Quantum energy of scalar vibrations on a two-dimensional net with coordination 5 at T = 1/4

The infinite net has sites A and B in each cell (r₁,r₂). The bonds are A–A(0,1), A–B, A–B(−1,0), A–B(0,−1), B–B(1,0) and their translates, where a bare letter means cell 0. Each site has one displacement u, with mass 4 on A and 1 on B. Bonds have energy ½κ(u − u′)², with κ = 1 on every bond. With ħ and Boltzmann's constant 1, bound W, the excess of the quantum over the classical mean energy per mode.

Bounds are rounded outwards (lower ones down, upper ones up), and the gaps between them come from the printed numbers.

W is the mean of g = T(y coth y − 1), y = 2√x, over the eigenvalues x = ω² of D, the matrix of force constants with each row divided by the mass of its site. As a sum of 2Tx/(x + ν²) over Matsubara frequencies ν, g(x) has derivatives of alternating sign. The absolute entries of D map the site weights (1, 6) to (25/4, 45), at most 15/2 times as much, so x ≤ 15/2.

Site A has two springs to mass 4 and three springs to mass 1, so Dᵢᵢ = 5/4 and (D²)ᵢᵢ = (5/4)² + 2×1/16 + 3×1/4 = 39/16.
Site B has three springs to mass 4 and two springs to mass 1, so Dᵢᵢ = 5 and (D²)ᵢᵢ = 5² + 3×1/4 + 2×1 = 111/4.

For k = 0, 1, …, the moments mₖ = ⟨xᵏ⟩ begin 1, 25/8, 483/32, 10855/128, 259987/512, 6453075/2048, 164022669/8192. The means of (15/2 − x)xᵏ begin 35/8, 267/32, 3635/128, 65663/512, 1346535/2048, 29569581/8192.

A Gauss, Radau or Lobatto rule replaces the spectrum by a few weighted nodes with the same moments up to order K, fixing none, one or both ends of x's range as nodes. The others are the roots of a polynomial that is orthogonal under the weight which vanishes at those ends. The rule integrates a Hermite interpolant of g, whose remainder has one sign, so rules with a node at 0 give lower bounds and the others upper bounds.
K = 1: Lobatto gives (7/12) g(0) + (5/12) g(15/2), so W ≥ 0.466.
   Gauss gives g(25/8), so W ≤ 0.636.
K = 2: Radau gives (341/966) g(0) + (625/966) g(483/100), so W ≥ 0.549.
   Radau gives 0.7822 g(267/140) + (341/1566) g(15/2) ≈ 0.349 + 0.244, so W ≤ 0.593.
K = 3: Lobatto gives 0.2565 g(0) + 0.5984 g(3.404) + 0.1451 g(15/2) ≈ 0 + 0.403 + 0.162, so W ≥ 0.565.
   Gauss, from the roots of 2728x² − 19270x + 19043, gives 0.5868 g(1.188) + 0.4132 g(5.876) ≈ 0.181 + 0.398, so W ≤ 0.579.
K = 4: Radau, from the roots of 76172x² − 628355x + 967837, gives 0.1591 g(0) + 0.5032341 g(2.049437) + 0.3377011 g(6.199723) ≈ 0 + 0.236758 + 0.336040, so W ≥ 0.5727.
   Radau, from the roots of 223744x² − 1327660x + 1079699, gives 0.51322 g(0.9727) + 0.40374 g(4.961) + 0.083039 g(15/2) ≈ 0.1348 + 0.3488 + 0.0930, so W ≤ 0.5766.
K = 5: Lobatto, from the roots of x² − 6.9950x + 8.4373, gives 0.1098 g(0) + 0.47431 g(1.5494) + 0.35493 g(5.4456) + 0.060975 g(15/2) ≈ 0 + 0.18071 + 0.32547 + 0.06825, so W ≥ 0.5744.
   Gauss, from the roots of 3941088x³ − 43578944x² + 128259158x − 77262919, gives 0.44045 g(0.80803) + 0.3146 g(3.710) + 0.24497 g(6.5394) ≈ 0.09902 + 0.22460 + 0.25200, so W ≤ 0.5757.

Gaps are relative to the last row's midpoint, W ≈ 0.575, and some odd K are skipped.
K | W ≥ | W ≤ | gap/W
6 | 0.57508 | 0.57542 | 0.059%
7 | 0.57517 | 0.57528 | 0.019%
8 | 0.575213 | 0.575249 | 0.0063%
10 | 0.5752314 | 0.5752347 | 0.00057%
12 | 0.57523279 | 0.57523316 | 6.4×10⁻⁵%
These rules and 20 exact moments took 0.07 s. The Wigner–Kirkwood series begins 25/24 − 161/120 + 2171/756 − 37141/5400 ≈ −4.306, with growing terms. At K = 8, knowing only x ≤ 15 gives W ≤ 0.575265, and having no ceiling W ≤ 0.575280, which multiply the gap by 1.4 and 1.9.

Taking diagonal elements on A alone, with moments 1, 5/4, 39/16, 467/64, 7631/256, 147903/1024, …, bounds its kinetic energy per coordinate: 0.276410323 ≤ ⟨p²/2m⟩ ≤ 0.276410412, where classically it is 1/8.